Error bounds on the C3–C5 spin correlation in tropone

Tropone, C₇H₆O, is the planar ring C(O)–CH–CH–CH–CH–CH–CH, numbered 1 to 7 in that order, with O8 on C1. The ring atoms lie on a circle in the yz plane, with z pointing from its centre to C1 and numbers increasing from +z towards +y, and outside bonds are radial. Its bonds, and their symmetric copies, are C1–C2 = 1.47, C2–C3 = 1.37, C3–C4 = 1.43, C4–C5 = 1.37, C1–O8 = 1.24 and C–H = 1.09 Å. Ĥ is the Coulomb Hamiltonian of 8 π electrons (48 more are frozen) in 8 orbitals: π₁² π₂² π₃² π₄² of Hartree–Fock (RHF) in cc-pVDZ, and the 4 virtual π combinations closest to the STO-3G space. Its rounded integrals define a finite-basis problem, not the continuum one. Energies are in mEh, with totals counted from E(RHF) = −343.411 Eh. The Fock levels are π₁ −544 (31% on C1), π₂ −470 (24% each on C4 and C5), π₃ −402 (27% each on C3 and C6), π₄ −313, π₅ 132 (23% each on C2 and C7), π₆ 164 (27% on C1), π₇ 397 (26% each on C4 and C5) and π₈ 412 (34% on C1). Percentages are uncertified weights of orbitals on atoms and, below, of vectors in excitations i → a of the RHF determinant (only the largest are listed).

ψ is the lowest of 900 ¹A₁ states (in C₂v), and A is the C3–C5 spin correlation, the scalar product of the π spins on the two atoms, averaged over its C₂v images. Operators are projected on these states. Atomic orbitals are the valence STO-3G functions, projected on the active orbitals and Löwdin-orthogonalized. Enclose ⟨A⟩ in ψ from the means E, a and standard deviations σ, Δ of Ĥ, A in trial states φ: configuration interaction truncated by excitation rank. A sharp floor under the second level may be used. Bounds are rounded outwards. Widths are taken from the printed bounds; other table entries, intermediate steps and diagnostics use unrounded values.

As an exception, ratios quoted in the text come from the printed numbers. Bounds on sin θ are rounded up, and the worst-case cos θ down.

On the ¹A₁ states, verified factorizations give A₋ = −0.75 ≤ A ≤ A₊ = 0.25. The determinant's Δ² = 0.155² is 10% π₃ π₄ → π₅ π₆, 9.7% π₂² → π₇² and 9.3% π₂ π₃ → π₆ π₇, and its σ² = 276² is 6.4% π₁ π₂ → π₆ π₈, 6.4% π₃ π₄ → π₅ π₆ and 6.1% π₂ π₄ → π₅ π₇. The second ¹A₁ level (36% π₄ → π₆), rounded down, is β = 149. A verified Cholesky factorization of Ĥ − β plus a rank-one term proves that only ψ lies below it (this step needs the whole matrix, and is not timed below).

Write ψ = φ cos θ + χ sin θ, with χ ⊥ φ. Any admixture of levels above β adds to the spread of φ's energy, so (Temple, Eckart) tan θ ≤ σ/(β − E), which for CISD is 109.9/(149 + 91.3): at worst, sin θ = 0.416 and cos θ = 0.9093. If B ⪰ 0 has mean b in φ, Cauchy–Schwarz gives ⟨B⟩ ≥ ⟨ψ|B|φ⟩²/b ≥ (b cos θ − Δ sin θ)²/b for a positive bracket (Weinhold). Here a = 0.030 and Δ = 0.1706. For B = A + 0.75 the bracket is 0.780×0.9093 − 0.1706×0.416 = 0.638, so ⟨A⟩ ≥ −0.75 + 0.638²/0.780 ≈ −0.23. For B = 0.25 − A the bracket is 0.220×0.9093 − 0.1706×0.416 = 0.129, so ⟨A⟩ ≤ 0.25 − 0.129²/0.220 ≈ 0.18.

The same steps for each trial state, with the milliseconds taken to find it, give:
φ | dimension | ms | E | σ | a | Δ | sin θ ≤ | lower | upper
RHF | 1 | <0.1 | 0.0 | 276 | −0.0005 | 0.155 | 0.881 | −0.69 | A₊
CISD | 81 | 0.7 | −91.3 | 110 | 0.030 | 0.171 | 0.416 | −0.23 | 0.18
CISDT | 289 | 4 | −92.7 | 106 | 0.029 | 0.171 | 0.401 | −0.22 | 0.17
CISDTQ | 611 | 24 | −100.2 | 26.1 | 0.035 | 0.176 | 0.104 | −0.009 | 0.073
CISDTQ5 | 819 | 57 | −100.3 | 22.6 | 0.035 | 0.176 | 0.0904 | −0.003 | 0.068
CISDTQ56 | 891 | 70 | −100.5 | 2.97 | 0.0357 | 0.176 | 0.0119 | 0.0313 | 0.0400

The RHF value, −0.00048, is first excluded by CISDTQ56, and that proves that correlation in this space raises ⟨A⟩ by 0.0317 to 0.0405. ⟨A⟩ is positive, as CISDTQ56 is the first to prove; RHF has it wrong. The width at CISDTQ56 is 24% of 0.0362, the distance from RHF's −0.0005 to the uncertified true 0.0357.

Diagonalization (uncertified) gives E₀ = −100.50 and ⟨A⟩ = 0.03570, and locates the slack. For some of the trial states, the table compares the bound on sin θ that an exact E₀ would allow with the true value, and then shows what the error χ is made of and how much it changes ⟨A⟩:
φ | E − E₀ | Eckart's √((E − E₀)/(β − E₀)) | true sin θ | χ | cosine of χ and (A − a)φ | linear term, sin 2θ ⟨χ, Aφ⟩ | ⟨A⟩ − a
CISD | 9.2 | 0.20 | 0.095 | 63% quadruples | 0.17 | 0.0054 | 0.0058
CISDT | 7.8 | 0.18 | 0.083 | 82% quadruples | 0.22 | 0.0061 | 0.0065
CISDTQ | 0.31 | 0.036 | 0.013 | 57% 6-fold excitations | 0.054 | 0.00024 | 0.00024
CISDTQ5 | 0.22 | 0.030 | 0.0099 | 93% 6-fold excitations | 0.073 | 0.00025 | 0.00026
CISDTQ56 | 0.0028 | 0.0034 | 0.00095 | 52% 8-fold excitations | 0.0054 | 1.8×10⁻⁶ | 1.8×10⁻⁶

At CISDT, the bound on sin θ is 4.8 times the truth: it allows for an error only 250 above E₀, while the root-mean-square excitation is 1280. For CISDT, (A − a)φ is 92% doubles and χ mainly quadruples, and taking the two as parallel overstates the linear term 4.5-fold.

With CISDTQ56's sin θ ≤ 0.0119, the same quantity at some other places (* averaged over equivalent places) is bounded too:
place | range | RHF | a | Δ | lower | upper
C1–C2* | [−0.5, 0.25] | −0.044 | −0.053 | 0.216 | −0.059 | −0.047
C2–C3* | [−0.75, 0.25] | −0.278 | −0.401 | 0.273 | −0.408 | −0.394
C3–C4* | [−0.75, 0.25] | −0.065 | −0.093 | 0.252 | −0.100 | −0.086
C4–C5 | [−0.75, 0.25] | −0.267 | −0.387 | 0.385 | −0.397 | −0.378
C1–O8 | [−0.75, 0.25] | −0.252 | −0.370 | 0.378 | −0.379 | −0.360
C1–C3* | [−0.5, 0.25] | −0.0052 | 0.0125 | 0.181 | 0.0081 | 0.0169
C1–C4* | [−0.5, 0.25] | −0.0033 | 0.0003 | 0.0869 | −0.0019 | 0.0025

This proves the order {C2–C3, C4–C5, C1–O8} < C3–C4 < C1–C2 < C1–C4 < C1–C3 < C3–C5, whereas RHF puts C1–C4 above C1–C3.